A trion with unlike holes: a lower bound from the local energy, built term by term

Particles 1, 2 and 3 move with masses 4, 20 and 1 and charges 1, 1 and −1, and their centre of mass is at rest. The distances of 1 and 2 from 3 are a and b, and from each other u. Throughout, ∇² stands for Σ∇ᵢ²/mᵢ and ∇f·∇g for Σ∇ᵢf·∇ᵢg/mᵢ, summed over the moving particles. E is the ground-state energy. In units with ħ = 1, in which the Coulomb energy of unit charges at unit distance is 1,
  H = −∇²/2 + V, with V = −1/a − 1/b + 1/u.
A large variational calculation gives E ≈ −0.488188 (computed), and the continuum starts at −10/21. The task is to prove a lower bound without a basis set.

The configurations are |a − b| ≤ u ≤ a + b. The cosines of the triangle's angles at 1, 2 and 3 are c₁ = (a² + u² − b²)/(2au), c₂ = (b² + u² − a²)/(2bu) and c = (a² + b² − u²)/(2ab). The lowest state is unique and has no nodes, so it is a function of a, b and u. With Δ = ∇²,
  |∇a|² = 5/4, |∇b|² = 21/20, |∇u|² = 3/10, ∇a·∇b = c, ∇a·∇u = c₁/4, ∇b·∇u = c₂/20, Δa = 5/(2a), Δb = 21/(10b), Δu = 3/(5u).

The local energy of φ = exp(−S) is
  W = Hφ/φ = V + ΔS/2 − |∇S|²/2.
For any state ψ of this form, integration by parts gives ⟨ψ|H − W|ψ⟩ = ∫|∇ψ − ψ∇φ/φ|²/2 ≥ 0, so E ≥ inf W (Barta's inequality). Here S must be finite inside the region. It may have cusps, but no kink across a surface, which would add a delta function to W. W is concave in the coefficients of S, so optimizing them is a convex problem with one constraint for each configuration, and only a few constraints are active. Adding a multiple of f to S changes W at the rate Δf/2 − ∇S·∇f. It can raise the best bound by at most its coefficient times the sum of these rates, weighted by the active constraints' Lagrange multipliers. Limits are for ε → 0⁺. Where W diverges, the constraint is that its leading coefficient is not negative, and the rates are those of that coefficient. The rates use the printed coefficients. Multipliers and optimized values are only computed. The multipliers add up to 1, apart from those where W diverges, and negligible ones are left out. “Proved” means that W ≥ the bound, with its denominators cleared, was verified rigorously for all configurations by Bernstein subdivision. Proved bounds are rounded down, and the gaps and their percentages come from the bounds and E as printed.

Start with S = αa + βb + γu, for which
  W = (5α − 4)/(4a) + (21β − 20)/(20b) + (3γ + 10)/(10u) − 5α²/8 − 21β²/40 − 3γ²/20 − αβc − αγc₁/4 − βγc₂/20.
With γ = 0, β = 0.96 and α = 0.8, E ≥ −1.66 is proved, which leaves a gap of 1.2 to the computed E.
At the optimum, the active constraints are:
  (1) a = 1/ε + 2, b = 2, u = 1/ε (particle 1 far away, in line on the same side of 3): W → −5α²/8 − αβ − αγ/4 − 21β²/40 + βγ/20 − 3γ²/20 + 21β/40 − 1/2, multiplier 0.5
  (2) a = 2, b = 1/ε + 2, u = 1/ε (particle 2 far away, in line on the same side of 3): W → −5α²/8 − αβ + αγ/4 − 21β²/40 − βγ/20 − 3γ²/20 + 5α/8 − 1/2, multiplier 0.5
  (3) a = 2 + ε, b = ε, u = 2 (particle 2 at 3, in line on the same side of 3): εW → 1.05β − 1, multiplier 1.5
  (4) a = ε, b = 2 + ε, u = 2 (particle 1 at 3, in line on the same side of 3): εW → 5α/4 − 1, multiplier 1.3
Constraint (1) lies on a = 1/ε + ℓ, b = ℓ, u = 1/ε for some ℓ, where
  W → (21β − 20)/(20ℓ) − 5(α + 0.8β + 0.2γ)²/8 − (β − γ)²/8.

Each new term comes from a scan of simple ones, with constants sized from the variational wave function. Every candidate in turn is added, with all the coefficients roughly optimized, and one is picked by how much of the gap it closes, with a penalty for a long Δf. The other candidates shown are sampled afterwards, favouring those that gain, but leaving out any that beat it or nearly tie. Pairs of the candidates shown are tried too, though some may be skipped. A pair is kept only if it looks clearly better than those tried that include the term picked and have no tiny coefficient. The search also tries dropping a term that it added earlier, or changing any constant in it. These tries are reported only when they are adopted.

Round 1. About 180 candidates are tried for a term δf, including these:
  f = u²/(a + b), Δf = 9/(5(a + b)) − 5u²/(2a(a + b)²) − 21u²/(10b(a + b)²) − u(5c₁ + c₂)/(5(a + b)²) + u²(23 + 20c)/(5(a + b)³).
  f = a/(20 + b + u), Δf = 5/(2a(20 + b + u)) − (4c + c₁)/(2(20 + b + u)²) − 21a/(10b(20 + b + u)²) − 3a/(5u(20 + b + u)²) + a(27 + 2c₂)/(10(20 + b + u)³).
  f = ab/(a + b), Δf = (21a⁴ + 20a³b + 20ab³ − 20abu² + 25b⁴)/(10ab(a + b)³).
  f = 1/(3 + a + u), Δf = −5/(2a(3 + a + u)²) − 3/(5u(3 + a + u)²) + (31 + 10c₁)/(10(3 + a + u)³).
Two more from the sample are left out, because their weighted sums of rates are unreliable.
With all the coefficients optimized again:
  f | rates at (1), (2), (3), (4) | weighted sum | best δ | bound
  u²/(a + b) | 2.94, 3.45, −1.05, −1.25 | −0.005 | no gain (meaning under about 1% of what is left to gain)
  a/(20 + b + u) | 0, 0, −0.0043, 0.052 | 0.061 | no gain
  ab/(a + b) | −1.3, −1.3, 1.1, 1.3 | 2.0 | 0.23 | −1.25
  1/(3 + a + u) | 0, 0, 0, −0.05 | −0.065 | no gain
Keep ab/(a + b), so that S = αa + βb + γu + δab/(a + b).
With δ = 0.23, γ = 0.1, β = 0.73 and α = 0.58, E ≥ −1.27 is proved, which leaves a gap of 0.78.
At the optimum, the active constraints are:
  (1) a = 1/ε² + 1/ε, b = 1/ε, u = 1/ε² (both far away, in line on the same side of 3): W → −5α²/8 − αβ − αγ/4 − αδ − 21β²/40 + βγ/20 − 21βδ/20 − 3γ²/20 + γδ/20 − 21δ²/40, multiplier 0.92
  (2) a = 1/ε, b = 1/ε² + 1/ε, u = 1/ε² (both far away, in line on the same side of 3): W → −5α²/8 − αβ + αγ/4 − 5αδ/4 − 21β²/40 − βγ/20 − βδ − 3γ²/20 + γδ/4 − 5δ²/8, multiplier 0.08
  (3) a = 2 + ε, b = ε, u = 2 (particle 2 at 3, in line on the same side of 3): εW → 1.05β + 1.05δ − 1, multiplier 1
  (4) a = 0.365ε, b = ε, u = 1.365ε (both at 3, in line on opposite sides of 3): the coefficient of 1/ε in W, multiplier 0.5

Round 2. About 180 candidates are tried for a term ηf, including these:
  f = (a − b)³/(10 + u)², Δf = 15(a − b)²/(2a(10 + u)²) − 63(a − b)²/(10b(10 + u)²) + 3(23 − 20c)(a − b)/(5(10 + u)²) − 6(a − b)³/(5u(10 + u)³) + 3(a − b)²(c₂ − 5c₁)/(5(10 + u)³) + 9(a − b)³/(5(10 + u)⁴).
  f = ln(20 + a + b), Δf = 5/(2a(20 + a + b)) + 21/(10b(20 + a + b)) − (23 + 20c)/(10(20 + a + b)²).
  f = ln(3 + a + u), Δf = 5/(2a(3 + a + u)) + 3/(5u(3 + a + u)) − (31 + 10c₁)/(20(3 + a + u)²).
  f = ln(2 + a + b), Δf = 5/(2a(2 + a + b)) + 21/(10b(2 + a + b)) − (23 + 20c)/(10(2 + a + b)²).
With all the coefficients optimized again:
  f | rates at (1), (2), (3), (4) | weighted sum | best η | bound
  (a − b)³/(10 + u)² | −0.13, −0.14, −0.088, 0 | −0.22 | no gain
  ln(20 + a + b) | 0, 0, 0.048, 0.22 | 0.16 | 12 | −1.06
  ln(3 + a + u) | 0, 0, 0, 1.2 | 0.6 | 2.9 | −0.82
  ln(2 + a + b) | 0, 0, 0.26, 2.2 | 1.4 | 1.4 | −0.71
Keep ln(2 + a + b), so that S = αa + βb + γu + δab/(a + b) + η ln(2 + a + b).
With η = 1.4, δ = 0.9, γ = 0.5, β = 0.15 and α = −0.04, E ≥ −0.72 is proved, which leaves a gap of 0.23.
At the optimum, the active constraints are:
  (1) a = 3.29, b = 0.65, u = 2.64 (in line on the same side of 3): multiplier 0.44
  (2) a = 0.67, b = 3.5, u = 2.83 (in line on the same side of 3): multiplier 0.26
  (3) a = 0.8, b = 0.8, u = 1.4 (122° apart as seen from 3): multiplier 0.24
  (4) a = 1/ε², b = 1/ε, u = 1/ε² + 1/ε (both far away, in line on opposite sides of 3): W → −5α²/8 + αβ − αγ/4 + αδ − 21β²/40 − βγ/20 − 21βδ/20 − 3γ²/20 − γδ/20 − 21δ²/40, multiplier 0.06

Round 3. About 170 candidates are tried for a term ζf, including these:
  f = 1/(10 + a + u), Δf = −5/(2a(10 + a + u)²) − 3/(5u(10 + a + u)²) + (31 + 10c₁)/(10(10 + a + u)³).
  f = ab/(a + b + u), Δf = 21a/(10b(a + b + u)) + 5b/(2a(a + b + u)) + 2c/(a + b + u) − a(42 + 20c + c₂)/(10(a + b + u)²) − 3ab/(5u(a + b + u)²) − b(10 + 4c + c₁)/(2(a + b + u)²) + ab(26 + 20c + 5c₁ + c₂)/(5(a + b + u)³).
  f = 1/(3 + a + u).
  f = (a − b)²/(1 + u), Δf = 5(a − b)/(a(1 + u)) − 21(a − b)/(5b(1 + u)) + (23 − 20c)/(5(1 + u)) − 3(a − b)²/(5u(1 + u)²) + (a − b)(c₂ − 5c₁)/(5(1 + u)²) + 3(a − b)²/(5(1 + u)³).
  f = ln(30 + (a − b)²), Δf = 5(a − b)/(a(30 + (a − b)²)) − 21(a − b)/(5b(30 + (a − b)²)) + (23 − 20c)/(5(30 + (a − b)²)) + 2(20c − 23)(a − b)²/(5(30 + (a − b)²)²).
  f = u²/(2 + a + b), Δf = 9/(5(2 + a + b)) − 5u²/(2a(2 + a + b)²) − 21u²/(10b(2 + a + b)²) − u(5c₁ + c₂)/(5(2 + a + b)²) + u²(23 + 20c)/(5(2 + a + b)³).
With all the coefficients optimized again:
  f | rates at (1), (2), (3), (4) | weighted sum | best ζ | bound
  1/(10 + a + u) | 0.0047, −0.0034, −0.0059, 0 | −0.00023 | no gain
  ab/(a + b + u) | 0.11, 0.20, 0.12, −0.58 | 0.094 | 2.2 | −0.612
  1/(3 + a + u) | 0.0164, −0.0129, −0.0246, 0 | −0.0020 | no gain
  (a − b)²/(1 + u) | −2.0, −2.3, 1.4, 4.5 | −0.87 | −0.17 | −0.593
  ln(30 + (a − b)²) | −0.19, −0.22, 0.11, 0 | −0.11 | −0.81 | −0.645
  u²/(2 + a + b) | 0.26, 0.44, −0.29, −0.19 | 0.15 | 0.20 | −0.690
Keep (a − b)²/(1 + u), so that S = αa + βb + γu + δab/(a + b) + η ln(2 + a + b) + ζ(a − b)²/(1 + u).
With ζ = −0.18, η = 0.6, δ = 0.14, γ = 0.1, β = 0.54 and α = 0.36, E ≥ −0.596 is proved, which leaves a gap of 0.11.
At the optimum, the active constraints are:
  (1) a = 2.93, b = 0.76, u = 2.69 (64° apart as seen from 3): multiplier 0.763
  (2) a = 0.74, b = 3.57, u = 3.09 (45° apart as seen from 3): multiplier 0.12
  (3) a = 1/ε², b = 1/ε, u = 1/ε² + 1/ε (both far away, in line on opposite sides of 3): multiplier 0.11
  (4) a = 1/ε, b = 1/ε² + 1/ε, u = 1/ε² (both far away, in line on the same side of 3): multiplier 0.007
  (5) a = ε², b = ε + ε², u = ε (both at 3, in line on the same side of 3): ε²W → 5α/4 + 5δ/4 + 5η/8 − 1, multiplier 0.09

Round 4. About 170 candidates are tried for a term κf, including these:
  f = ab/(a + b + u).
  f = (b − u)/(1 + a), Δf = 21/(10b(1 + a)) − 3/(5u(1 + a)) − 5(b − u)/(2a(1 + a)²) + (c₁ − 4c)/(2(1 + a)²) + 5(b − u)/(2(1 + a)³).
  f = (a − b)³/(5 + u)², Δf = 15(a − b)²/(2a(5 + u)²) − 63(a − b)²/(10b(5 + u)²) + 3(23 − 20c)(a − b)/(5(5 + u)²) − 6(a − b)³/(5u(5 + u)³) + 3(a − b)²(c₂ − 5c₁)/(5(5 + u)³) + 9(a − b)³/(5(5 + u)⁴).
  f = u/(2 + a + b), Δf = 3/(5u(2 + a + b)) − (5c₁ + c₂)/(10(2 + a + b)²) − 5u/(2a(2 + a + b)²) − 21u/(10b(2 + a + b)²) + u(23 + 20c)/(5(2 + a + b)³).
  f = au/(a + b + u), Δf = 3a/(5u(a + b + u)) + 5u/(2a(a + b + u)) + c₁/(2(a + b + u)) − a(12 + 5c₁ + c₂)/(10(a + b + u)²) − 21au/(10b(a + b + u)²) − u(10 + 4c + c₁)/(2(a + b + u)²) + au(26 + 20c + 5c₁ + c₂)/(5(a + b + u)³).
  f = ln(50 + u²), Δf = 9/(5(50 + u²)) − 6u²/(5(50 + u²)²).
  f = a/(20 + b + u).
With all the coefficients optimized again:
  f | rates at (1), (2), (3), (4), (5) | weighted sum | best κ | bound
  ab/(a + b + u) | 0.049, 0.13, −0.55, −0.59, 0.63 | 0.045 | 0.66 | −0.569
  (b − u)/(1 + a) | −0.027, −0.71, 0, 0, 0 | −0.11 | −0.11 | −0.586
  (a − b)³/(5 + u)² | −0.0045, 0.33, 6.5, −0.12, 0 | 0.75 | 0.021 | −0.587
  u/(2 + a + b) | 0.046, 0.090, 0, 0, 0 | 0.046 | 1.3 | −0.564
  au/(a + b + u) | −0.14, 0.099, 0.49, −0.59, 0.63 | 0.012 | no gain
  ln(50 + u²) | 0.0048, 0.018, 0, 0, 0 | 0.0058 | 6.0 | −0.574
  a/(20 + b + u) | −0.017, 0.016, 0, 0, 0.063 | −0.0054 | −1.0 | −0.590
Keep u/(2 + a + b), so that S = αa + βb + γu + δab/(a + b) + η ln(2 + a + b) + ζ(a − b)²/(1 + u) + κu/(2 + a + b).
With κ = 1.3, ζ = −0.21, η = 1.16, δ = 0.01, γ = −0.06, β = 0.585 and α = 0.41, E ≥ −0.568 is proved, which leaves a gap of 0.080.
At the optimum, the active constraints are:
  (1) a = 2.6, b = 0.84, u = 2.48 (72° apart as seen from 3): multiplier 0.802
  (2) a = 1/ε², b = 1/ε, u = 1/ε² + 1/ε (both far away, in line on opposite sides of 3): multiplier 0.07
  (3) a = 1/ε, b = 1/ε² + 1/ε, u = 1/ε² (both far away, in line on the same side of 3): multiplier 0.07
  (4) a = 1/ε, b = 1.05/ε, u = 0.05/ε (both far away, in line on the same side of 3): multiplier 0.04
  (5) a = 0.06, b = 4.35, u = 4.41 (in line on opposite sides of 3): multiplier 0.01
  (6) a = 3, b = 0.3, u = 3.3 (in line on opposite sides of 3): multiplier 0.008

Round 5. The term ab/(a + b) now adds little, as the others alone can reach −0.564.
Drop it, so that S = αa + βb + γu + η ln(2 + a + b) + ζ(a − b)²/(1 + u) + κu/(2 + a + b).
With κ = 1.3, ζ = −0.214, η = 1.2, γ = −0.1, β = 0.58 and α = 0.41, E ≥ −0.568 is proved, which leaves a gap of 0.080.
At the optimum, the active constraints are:
  (1) a = 2.61, b = 0.85, u = 2.48 (72° apart as seen from 3): multiplier 0.801
  (2) a = 1.003/ε, b = 1.05/ε, u = 0.053/ε (both far away, 1° apart as seen from 3): multiplier 0.11
  (3) a = 1/ε², b = 1/ε, u = 1/ε² + 1/ε (both far away, in line on opposite sides of 3): W → −5α²/8 + αβ − αγ/4 − 17αζ/4 − 21β²/40 − βγ/20 + 83βζ/20 − 3γ²/20 − γζ/10 − 167ζ²/20, multiplier 0.07
  (4) a = 0.06, b = 4.35, u = 4.41 (in line on opposite sides of 3): multiplier 0.01
  (5) a = 3, b = 0.3, u = 3.3 (in line on opposite sides of 3): multiplier 0.009

Round 6. About 170 candidates are tried for a term δf, including these:
  f = ln(30 + (a − b)²).
  f = ln(5 − a + b + u), Δf = −5/(2a(5 − a + b + u)) + 21/(10b(5 − a + b + u)) + 3/(5u(5 − a + b + u)) − (26 − 20c − 5c₁ + c₂)/(10(5 − a + b + u)²).
  f = b²/(20 + a + u), Δf = 63/(10(20 + a + u)) − 5b²/(2a(20 + a + u)²) − 3b²/(5u(20 + a + u)²) − b(20c + c₂)/(5(20 + a + u)²) + b²(31 + 10c₁)/(10(20 + a + u)³).
  f = ln(1 + u), Δf = 3/(5u(1 + u)) − 3/(10(1 + u)²).
  f = (u − a)/(3 + a + u), Δf = −5/(2a(3 + a + u)) + 3/(5u(3 + a + u)) − 5(u − a)/(2a(3 + a + u)²) − 3(u − a)/(5u(3 + a + u)²) + 19/(10(3 + a + u)²) + (31 + 10c₁)(u − a)/(10(3 + a + u)³).
With all the coefficients optimized again:
  f | rates at (1), (2), (3), (4), (5) | weighted sum | best δ | bound
  ln(30 + (a − b)²) | −0.0033, 0, 0, −3.4, −0.18 | −0.038 | −0.21 | −0.560
  ln(5 − a + b + u) | 0.048, 0, 0, −1.4, 0.23 | 0.027 | 0.067 | −0.563
  b²/(20 + a + u) | 0.054, −0.98, 0, −0.31, 0.10 | −0.067 | −0.054 | −0.561
  ln(1 + u) | −0.015, 0, 0, −0.045, −0.026 | −0.013 | −1.5 | −0.555
  (u − a)/(3 + a + u) | 0.041, 0, 0, −4.2, −0.11 | −0.010 | −0.17 | −0.562
Keep ln(1 + u), so that S = αa + βb + γu + η ln(2 + a + b) + ζ(a − b)²/(1 + u) + κu/(2 + a + b) + δ ln(1 + u).
With δ = −1.5, κ = 1.2, ζ = −0.206, η = 1.1, γ = 0.2, β = 0.585 and α = 0.424, E ≥ −0.557 is proved, which leaves a gap of 0.069.
At the optimum, the active constraints are:
  (1) a = 3.05, b = 0.83, u = 2.72 (59° apart as seen from 3): multiplier 0.67
  (2) a = 1/ε², b = 1/ε, u = 1/ε² + 1/ε (both far away, in line on opposite sides of 3): W → −5α²/8 + αβ − αγ/4 − 17αζ/4 − 21β²/40 − βγ/20 + 83βζ/20 − 3γ²/20 − γζ/10 − 167ζ²/20, multiplier 0.18
  (3) a = 1.02/ε, b = 1.1/ε, u = 0.12/ε (both far away, 5° apart as seen from 3): multiplier 0.1
  (4) a = 4.19, b = 0.23, u = 4.42 (in line on opposite sides of 3): multiplier 0.05
  (5) a = ε, b = 5.4 + ε, u = 5.4 (particle 1 at 3, in line on the same side of 3): εW → 5α/4 − 135ζ/64 + 25η/148 − 675κ/5476 − 1, multiplier 0.15

Round 7. About 160 candidates are tried for a term νf, including these:
  f = 1/(10 + a + u).
  f = ln(20 + b + u), Δf = 21/(10b(20 + b + u)) + 3/(5u(20 + b + u)) − (27 + 2c₂)/(20(20 + b + u)²).
  f = b²/(3 + a + u)², Δf = 63/(10(3 + a + u)²) − 5b²/(a(3 + a + u)³) − 6b²/(5u(3 + a + u)³) − 2b(20c + c₂)/(5(3 + a + u)³) + 3b²(31 + 10c₁)/(10(3 + a + u)⁴).
  f = a²/(2 + b + u)², Δf = 15/(2(2 + b + u)²) − 21a²/(5b(2 + b + u)³) − 6a²/(5u(2 + b + u)³) − 2a(4c + c₁)/(2 + b + u)³ + 3a²(27 + 2c₂)/(10(2 + b + u)⁴).
With all the coefficients optimized again:
  f | rates at (1), (2), (3), (4), (5) | weighted sum | best ν | bound
  1/(10 + a + u) | 0.0021, 0, 0, −0.0022, −0.0053 | 0.00050 | 17 | −0.551
  ln(20 + b + u) | 0.0070, 0, 0, 0.15, 0 | 0.012 | 2.3 | −0.538
  b²/(3 + a + u)² | 0.016, 0, 0, 0.021, −0.12 | −0.0062 | −0.28 | −0.554
  a²/(2 + b + u)² | −0.078, 0, 0, −0.14, 0 | −0.059 | −0.20 | −0.549
Keep ln(20 + b + u), so that S = αa + βb + γu + η ln(2 + a + b) + ζ(a − b)²/(1 + u) + κu/(2 + a + b) + δ ln(1 + u) + ν ln(20 + b + u).
With ν = 2.3, δ = −2.2, κ = 1.1, ζ = −0.217, η = 0.9, γ = 0.26, β = 0.52 and α = 0.432, E ≥ −0.541 is proved, which leaves a gap of 0.053.
The search went further, but those steps are left out, as each gained little or was not proved.

In all, S = 0.432a + 0.52b + 0.26u + 0.9 ln(2 + a + b) − 0.217(a − b)²/(1 + u) + 1.1u/(2 + a + b) − 2.2 ln(1 + u) + 2.3 ln(20 + b + u)
gives E ≥ −0.541. The gap is 4.5% of the first one, and 440% of the binding energy. Optimized, all the terms give −0.538, and leaving out one that was added earlier would give:
  without ln(2 + a + b): −1.06
  without (a − b)²/(1 + u): −1.64
  without u/(2 + a + b): −0.587
  without ln(1 + u): −0.559